Pairing of 9 active neutrons in the orbits below ²⁰⁸Pb: quasi-spin bounds

Above a frozen core, the model keeps five levels (f7/2, i13/2, p3/2, f5/2, p1/2) at ε = 0, 0.7, 1.4, 1.7, 2.3 MeV, with room for 4, 7, 2, 3, 1 time-reversed pairs. Of the 9 neutrons, one in i13/2 stays unpaired (seniority 1), and its fixed energy 0.7 is left out. With p_j pairs in level j, and S₊ = Σ S_j₊ creating a pair in any state,
H = 1.4 p₂ + 2.8 p₃ + 3.4 p₄ + 4.6 p₅ − G S₊S₋, G = 0.08 MeV.
Bound the lowest energy E in this sector.

Bounds are rounded outwards (lower ones down, upper ones up), and the terms that go into them to the safe side. Gaps come from the printed numbers, unless stated otherwise.

Blocking leaves Ω = 4, 6, 2, 3, 1 places for 4 pairs. The levels are quasi-spins 2, 3, 1, 3/2, 1/2, with S_j₊S_j₋ = p_j(Ω_j − p_j + 1). The Fermi sea p = (4, 0, 0, 0, 0) gives E ≤ 0 − 0.08·(4·1) = −0.32. The total quasi-spin is ≤ 8, so its Casimir gives S₊S₋ ≤ 4·13 = 52 and E ≥ 0 − 0.08·52 = −4.16. The state φ that attains 52 fills each level to 1/4, and has energy (1/4)·28.8 − 4.16 ≤ 3.040.

Schur complement. The state φ draws 4 of 16 places without replacement, so its energy variance is (4·12/15)·[83.28/16 − (28.8/16)²] ≤ 6.288. Orthogonal to φ the quasi-spin is ≤ 7, so S₊S₋ ≤ 3·12 and H ≥ 0 − 0.08·36 = −2.88. The lower root of (3.04 − E)(−2.88 − E) = 6.288 gives E ≥ −3.800.

Pair vibrations (RPA). Close the lowest level, with four pairs and energy 0. Let b = S_j₋/√Ω_j above and S_j₊/√Ω_j below. Then b†b is at most the number of excitations and [b, b†] ≤ 1, so Bogoliubov's sum of squares for true bosons, if stable, still bounds H from below. Give the bosons the coupling 0.06, and bound the other 0.02 of G by the Casimir. The modes solve
4/z + 6/(1.4 − z) + 2/(2.8 − z) + 3/(3.4 − z) + 1/(4.6 − z) = 1/0.06.
At z = 0.5213 the left side is at most 7.6732 + 6.8283 + 0.8777 + 1.0422 + 0.2452 < 1/0.06, so this chemical potential is stable, and the root below that is ≤ 0.5213. Its shift from the closed level gives the zero-point energy, so E ≥ 0 − (0.5213 − 0) − 0.02·52 ≥ −1.562.

Barta. No off-diagonal element of H is positive, so E is at least the least local energy Hψ/ψ of any ψ > 0. With the amplitude Π x_j^p_j on each placement of the 4 pairs, Hψ/ψ = Σ 2ε_j p_j − G[4 + (Σ p_j/x_j)(Σ (Ω_j − p_j) x_j)]. For x = 1, 0.2681, 0.1544, 0.1312, 0.09974, the five lowest of the 49 fillings p and the highest are
(0, 0, 2, 1, 1): 13.6 − 0.08·(4 + 30.6014·5.871) ≥ −1.093
(0, 0, 2, 2, 0): 12.4 − 0.08·(4 + 28.1973·5.83954) ≥ −1.093
(0, 4, 0, 0, 0): 5.6 − 0.08·(4 + 14.9199·5.33834) ≥ −1.092
(4, 0, 0, 0, 0): 0 − 0.08·(4 + 4·2.41074) ≥ −1.092
(0, 0, 0, 3, 1): 14.8 − 0.08·(4 + 32.892·5.9174) ≥ −1.091
(2, 0, 0, 1, 1): 8 − 0.08·(4 + 19.64802·4.1798) ≥ 1.110
So E ≥ −1.093.

Cauchy–Schwarz. With weights w = 0.4368, 0.4073, 0.0621, 0.0755, 0.0183 of sum 1, S₊S₋ ≤ Σ S_j₊S_j₋/w_j, so H ≥ Σ f_j(p_j) with convex f_j:
f₁ = −(0.08/0.4368) p(5 − p), increments −0.733, −0.366, 0, 0.366
f₂ = 1.4 p − (0.08/0.4073) p(7 − p), increments 0.222, 0.614, 1.007, 1.400, 1.793, 2.186
f₃ = 2.8 p − (0.08/0.0621) p(3 − p), increments 0.224, 2.800
f₄ = 3.4 p − (0.08/0.0755) p(4 − p), increments 0.221, 2.340, 4.460
f₅ = 4.6 p − (0.08/0.0183) p(2 − p), increments 0.228
The 4 smallest increments end at 0.221 (next: 0.222) and give p = (3, 0, 0, 1, 0), so E ≥ −1.099 + 0 + 0 + 0.2211 + 0 ≥ −0.878.

The projected BCS state (S₁₊ + 0.15 S₂₊ + 0.075 S₃₊ + 0.061 S₄₊ + 0.045 S₅₊)⁴|blocked⟩/4! has a squared norm of about 1.71, the t⁴ coefficient of (1 + t)⁴ (1 + 0.0225 t)⁶ (1 + 0.005625 t)² (1 + 0.003721 t)³ (1 + 0.002025 t). It has ⟨p⟩ ≈ 3.54, 0.384, 0.0327, 0.0326, 0.00592 and, from unrounded values, Σ 2ε_j⟨p_j⟩ ≤ 0.76723 and ⟨S₊S₋⟩ ≥ 18.12084, so E ≤ 0.76723 − 0.08·18.12084 ≤ −0.6824. Barta's least and greatest local energies Hψ/ψ for a converged ψ > 0 (49 components, 10 ms) give −0.6980 ≤ E ≤ −0.6979, with ⟨p⟩ ≈ 3.52, 0.408, 0.0336, 0.0338, 0.00607. That upper bound is a gain of 0.3779 MeV on the sea, of which this projected state misses 4.1%.

The column G = 0.08 gives the gap from each lower bound above to −0.6979, as a share of that gain. The other two use their own gains, and retuned, unrounded bounds.
method | G = 0.02 | G = 0.08 | G = 0.32 | time
Casimir | 8282% | 916% | 65% | <1 ms
Schur | 12621% | 821% | 28% | <1 ms
bosons | 3.5% | 229% | 37% | 80 ms
Barta | 266% | 105% | 2.7% | 30 ms
Cauchy–Schwarz | 0.16% | 48% | 22% | 60 ms